Sums of squares for a spin-½ chain with XXX, XZ, ZX and Z terms

Each site n ∈ ℤ has a spin ½, with Pauli matrices Xₙ, Yₙ, Zₙ, and

H = Σₙ [−XₙXₙ₊₁Xₙ₊₂ − 0.5 (XₙZₙ₊₁ + ZₙXₙ₊₁) + 0.5 Zₙ].

Bound the ground-state energy per site, e, by writing H as a constant plus squares.

Bounds are rounded outwards (lower ones down, upper ones up), but values after ≈ are rounded to the nearest. Gaps come from the printed numbers.

Term by term, e ≥ −2.5. Anticommuting terms do better, with a term shared among its translates where that helps: (−X₁X₂X₃ − 0.5X₁Z₂ + 0.5Z₁)² = 1.5 and (−0.25Z₁X₂ − 0.25Z₂X₃)² = 0.125, so e ≥ −√1.5 − √0.125 ≥ −1.579.

A square A†A has a nonnegative mean, and a Pauli string's lies in [−1, 1]. Write ≃ for equality once summed over translates.
A = 9 + 2X₂ + 3Z₂ − 3X₁Z₂ − 3Z₂X₃ − 6X₁X₂X₃ has A†A = 148 − 18X₁ + 36X₂ + 54Z₂ − 18X₃ − 54X₁Z₂ − 54Z₂X₃ − 6X₁X₃ − 108X₁X₂X₃ ≃ 148 + 54Z₁ − 54X₁Z₂ − 54Z₁X₂ − 6X₁X₃ − 108X₁X₂X₃.
The summand of H is then ≃ (1/108) A†A − 37/27 + (1/18) X₁X₃, so e ≥ −37/27 − 1/18 = −77/54 ≈ −1.4259.

A better choice:
B = 12 + 3Z₃ − 2X₂Z₃ − 5iY₂X₃ − 6Z₂X₃ − 10X₁X₂X₃ − Y₁Y₂X₃ has B†B = 319 + 48X₂ + 72Z₃ − 100X₁Z₂ − 20Z₁Z₂ − 48X₂Z₃ + 54Y₂Y₃ − 144Z₂X₃ − 240X₁X₂X₃ − 24Y₁Y₂X₃ − 4Y₁Z₂Y₃ ≃ 319 + 48X₁ + 72Z₁ − 148X₁Z₂ + 54Y₁Y₂ − 144Z₁X₂ − 20Z₁Z₂ − 240X₁X₂X₃ − 24Y₁Y₂X₃ − 4Y₁Z₂Y₃.
C = 3 + Z₂ − Y₁Y₂ − X₂Z₃ − Z₂X₃ − 2X₂X₃X₄ has C†C = 17 + 6Z₂ − 2X₃ − 6Y₁Y₂ − 6X₂Z₃ + 2Y₂Y₃ − 6Z₂X₃ − 12X₂X₃X₄ ≃ 17 − 2X₁ + 6Z₁ − 6X₁Z₂ − 4Y₁Y₂ − 6Z₁X₂ − 12X₁X₂X₃.
D = 5 + 2Z₂ + 2Z₃ − X₂Z₃ − Z₂X₃ + Y₁Y₂X₃ − 3X₂X₃X₄ has D†D = 45 − 4X₂ + 20Z₂ − 4X₃ + 20Z₃ − 10X₂Z₃ + 2Y₂Y₃ − 10Z₂X₃ + 8Z₂Z₃ + 10Y₁Y₂X₃ + 2Y₁Z₂Y₃ − 30X₂X₃X₄ ≃ 45 − 8X₁ + 40Z₁ − 10X₁Z₂ + 2Y₁Y₂ − 10Z₁X₂ + 8Z₁Z₂ − 30X₁X₂X₃ + 10Y₁Y₂X₃ + 2Y₁Z₂Y₃.
The summand of H is then ≃ 0.00192 B†B + 0.0283 C†C + 0.0048 D†D − 1.30958 + 0.00284 X₁ − 0.00004 Z₁ + 0.00196 X₁Z₂ − 0.00008 Y₁Y₂ − 0.00572 Z₁X₂ − 0.0556 X₁X₂X₃ − 0.00192 Y₁Y₂X₃ − 0.00192 Y₁Z₂Y₃, so e ≥ −1.37966, after subtracting the sizes of the leftover strings.

Matrix-product states of bond dimension χ give e ≤ −1.180 (χ = 2), −1.186 (χ = 4) and −1.188 (χ = 8 to 32). From its unrounded means, the best has ⟨B†B⟩ = 34.4, ⟨C†C⟩ = 2.277 and ⟨D†D⟩ = 5.5. With their weights these contribute 0.066 + 0.064 + 0.026 = 0.156 to its excess of about 0.192 over −1.37966, and the leftover strings the rest. The best product state found has −1.1527, which puts the correlation energy at about 0.0353. Gaps to −1.188 below are fractions of that.

A semidefinite program finds the best squares built from all strings, of limited length, in a window of sites, with leftover terms of H bounded by their size:

most factors | most sites spanned | window | strings | e ≥ | gap | time
1 | 1 | 4 | 13 | −2.095 | 26× | 0.02 s
1 | 1 | 12 | 37 | −2.093 | 26× | 0.02 s
2 | 2 | 4 | 40 | −1.258 | 198% | 0.03 s
2 | 2 | 10 | 112 | −1.223 | 99% | 0.3 s
2 | 3 | 6 | 100 | −1.227 | 110% | 0.2 s
3 | 3 | 4 | 112 | −1.247 | 167% | 0.2 s
3 | 3 | 6 | 208 | −1.226 | 108% | 2 s
2 | 3 | 10 | 184 | −1.211 | 65% | 2 s

So −1.211 ≤ e ≤ −1.188. The lower bound comes from the row (2, 3, 10), by a separate certificate that is not printed. The row (2, 2, 10) falls from −1.223 to −1.302 when the squares may not use Xₙ anywhere, −1.300 without XₙXₙ₊₁, −1.243 without Yₙ, −1.243 without XₙYₙ₊₁, −1.243 without YₙXₙ₊₁, −1.234 without Zₙ, −1.227 without ZₙXₙ₊₁ and −1.227 without XₙZₙ₊₁. Other strings, which it uses no more than these, were not tested.

uncertified mean | best row's optimum | trial state
XₙXₙ₊₁Xₙ₊₂ | 0.656 | 0.599
XₙZₙ₊₁ | 0.331 | 0.353
ZₙXₙ₊₁ | 0.331 | 0.353
Zₙ | −0.445 | −0.472
Xₙ | −0.381 | −0.389
YₙYₙ₊₁ | 0.307 | 0.311
ZₙZₙ₊₁ | 0.332 | 0.354
YₙYₙ₊₁Xₙ₊₂ | −0.227 | −0.235
YₙZₙ₊₁Yₙ₊₂ | 0.105 | 0.101